Fermions at fillings 2/7, 4/9 and 2/3 of the lowest Landau level, with V₁ = 1, V₃ = 0.2, V₅ = 0.1 and V₇ = 0.3

Spin-polarized fermions on the infinite plane are confined to the lowest Landau level, with ν particles per flux quantum. A pair with relative angular momentum m costs Vₘ, with V₁ = 1, V₃ = 0.2, V₅ = 0.1 and V₇ = 0.3, and all others zero. We bound e, the least energy per particle, in this projected model.

Bounds are rounded outwards: lower ones down, and upper ones (the trial states' energies) up. Gaps and percentages come from the printed numbers.

The guiding centres Rⱼ have a structure factor s = ⟨|Σⱼ exp(ik·Rⱼ)|²⟩/N ≥ 0, averaged over angles and without the mean density's peak. Write x = k² and [f] = ∫s f exp(−x/2) dx. A particle has on average aₘ = 2ν − 2(−1)ᵐ + [Lₘ] ≥ 0 partners of relative angular momentum m, with Laguerre's Lₘ(x). The statistics make aₘ = 0 for even m. Pairs of holes can't be negative in number either, so aₘ ≥ 8 − 4/ν for odd m. With U = L₁ + 0.2L₃ + 0.1L₅ + 0.3L₇ = 8/5 − (21/5)x + (79/20)x² − (39/20)x³ + (11/24)x⁴ − (4/75)x⁵ + (7/2400)x⁶ − (1/16800)x⁷, e = ½ΣVₘaₘ = 1.6ν + 1.6 + [U]/2. Since s ≥ 0, any W ≤ U has [W] ≤ [U]. A certificate is a W whose moment the constraints bound from below. Interval arithmetic proves each inequality for all x > 0.

Those are the pair constraints. For three-fermion operators O, ⟨O†O + OO†⟩ ≥ 0 gives matrix conditions on the same unknowns. T2 is for a pair with odd m and a hole with angular momentum j about it, up to some m + j. Its diagonal is aₘ/4 + [ψ] ≥ 1, where ψ = 2(i!/(i + l)!) xˡ Lᵢ⁽ˡ⁾(x)² exp(−x/2), i = min(m, j) and l = |m − j|. T1 is for three particles, up to some total angular momentum, and starts with 3a₁ + a₃ ≥ 16 − 16/(3ν).

ν = 2/7.
W = −0.555L₀ + 0.624L₁ − 0.293L₂ − 0.146L₄ + 0.001L₅ − 0.068L₆ + 0.262L₇ − 0.015L₈ + 0.003L₁₀ + 0.002L₁₁ = −0.185 − 0.817x + 3.148x²/2 − 7.086x³/6 + 8.249x⁴/24 − 5.935x⁵/120 + 2.9x⁶/720 − 1.162x⁷/5040 + 0.45x⁸/40320 − 0.14x⁹/362880 + 0.025x¹⁰/3628800 − 0.002x¹¹/39916800 ≤ U

x | 0.5 | 1 | 1.6 | 4.8 | 7 | 11.5 | 15
U | 0.271 | −0.192 | −0.503 | −3.621 | −4.893 | −37.90 | 1.680
W | −0.328 | −0.311 | −0.504 | −3.625 | −5.254 | −37.97 | −3.532

So [W] = −3.926 + 0.37ν + 0.624a₁ + 0.001a₅ + 0.262a₇ + 0.002a₁₁, and e ≥ 72/35 − 13371/7000 = 0.147.

ν = 4/9. Use T2 for m = 1 and j = 4, with ψ = (1/12)x³(4 − x)² exp(−x/2). The optimum with pair constraints alone violates it, with a₁/4 + [ψ] = 0.490.
W = −1.199L₀ + 0.41225L₁ − 0.472L₂ + 0.122L₃ − 0.11L₄ − 0.041L₆ + 0.3L₇ + 0.185ψ = −0.98775 − 1.24825x + 4.919x²/2 − 9.362x³/6 + 9.775x⁴/24 − 6.054x⁵/120 + 2.059x⁶/720 − 0.3x⁷/5040 + 0.185ψ ≤ U

x | 0.5 | 1 | 2 | 2.7 | 5.2 | 7 | 10 | 19.1
U | 0.271 | −0.192 | −0.794 | −1.554 | −3.733 | −4.893 | −23.97 | −388
W | −1.150 | −0.893 | −0.870 | −1.556 | −3.735 | −5.550 | −31.71 | −390

So [W] = −3.7615 + 0.3a₇ + 0.185(a₁/4 + [ψ] − 1) + 0.122(3a₁ + a₃ − 4), and e ≥ 104/45 − 1.88075 = 15493/36000.

ν = 2/3.
W = −0.8L₀ + 0.5L₁ − 0.35L₂ − 0.14L₄ + 0.03L₅ − 0.04L₆ + 0.3L₇ = −0.5 − 1.25x + 4.81x²/2 − 9.44x³/6 + 9.91x⁴/24 − 6.09x⁵/120 + 2.06x⁶/720 − 0.3x⁷/5040 ≤ U

x | 0.5 | 1 | 2.1 | 4 | 6 | 10 | 16.2
U | 0.271 | −0.192 | −0.884 | −3.109 | −3.903 | −23.97 | 29.77
W | −0.696 | −0.553 | −0.897 | −3.231 | −3.927 | −25.79 | 21.55

So [W] = −299/150 + 0.5(a₁ − 2) + 0.03(a₅ − 2) + 0.3(a₇ − 2), and e ≥ 8/3 − 299/300 = 1.67.

Upper bounds come from Hartree–Fock states. Uniform occupation gives 2νΣVₘ, and each density wave adds its direct energy less its exchange. Laughlin's 1/p state has aₘ = 0 for m < p, so its energy is at most the largest that the constraints then allow. Each crystal starts as named and is iterated towards self-consistency, which changes its pattern where marked. Five crystals that converged poorly are left out.

State | ν = 2/7 | ν = 4/9 | ν = 2/3
uniform occupation | 0.915 | 1.423 | 2.134
stripes | 0.504 (period 3.6) | 1.023 (period 3.4) | 1.924 (period 3.5)
triangular Wigner crystal | 0.508 | 0.944 | 1.906 (of holes)
triangular crystal of 3-particle bubbles | 0.518 (relaxed to another pattern) | 1.250 | 2.089 (of holes)
Laughlin fluid | 0.936 (1/3 with quasiholes) | – | –
triangular crystal of 2-particle bubbles | – | 1.190 | –
domains of Laughlin's 1/3 and 2/3 | – | 1.502 | 2.068

Optimized lower bounds follow, first from the pair constraints up to a given m, and last with one group of them left out.

Constraints | ν = 2/7 | ν = 4/9 | ν = 2/3 | Time
m ≤ 7 | 0.067 | 0.426 | 1.681 | 0.03 s
m ≤ 11 | 0.150 | 0.445 | 1.718 | 0.05 s
m ≤ 15 | 0.156 | 0.446 | 1.719 | 0.07 s
m ≤ 19 | 0.160 | 0.448 | 1.722 | 0.07 s
pairs and T1 to 15 | 0.160 | 0.541 | 1.722 | 0.1 s
pairs and T2 to 4 | 0.160 | 0.448 | 1.722 | 0.09 s
pairs and T2 to 10 | 0.168 | 0.616 | 1.726 | 0.5 s
pairs and T1 to 15 and T2 to 16 | 0.191 | 0.669 | 1.740 | 1.3 s
m ≤ 19 without aₘ ≥ 0 | −0.539 | 0.291 | 1.722 | –
m ≤ 19 without hole pairs | – | – | 1.455 | –

With gaps relative to the best trial energy:
At ν = 2/7, 0.191 ≤ e ≤ 0.504 (62%); T1 and T2 close 9.0% of the gap that pairs leave.
At ν = 4/9, 0.669 ≤ e ≤ 0.944 (29%); T1 and T2 close 45% of the gap that pairs leave.
At ν = 2/3, 1.740 ≤ e ≤ 1.906 (8.7%); T1 and T2 close 9.8% of the gap that pairs leave.

The first amplitudes at the relaxations' optima are uncertified, and 0 means under 0.0005.

m | 1 | 3 | 5 | 7
ν = 2/7: aₘ with pair constraints | 0 | 1.48 | 0.26 | 0
with T1 and T2 | 0 | 1.23 | 1.38 | 0
in the best trial state | 0.35 | 1.37 | 1.48 | 0.77
ν = 4/9: aₘ with pair constraints | 0 | 4.41 | 0.16 | 0
with T1 and T2 | 0.39 | 3.19 | 1.63 | 0.49
in the best trial state | 0.83 | 2.32 | 2.05 | 1.29
ν = 2/3: aₘ with pair constraints | 2.00 | 3.21 | 2.02 | 2.00
with T1 and T2 | 2.00 | 3.12 | 2.57 | 2.00
in the best trial state | 2.14 | 2.70 | 3.04 | 2.75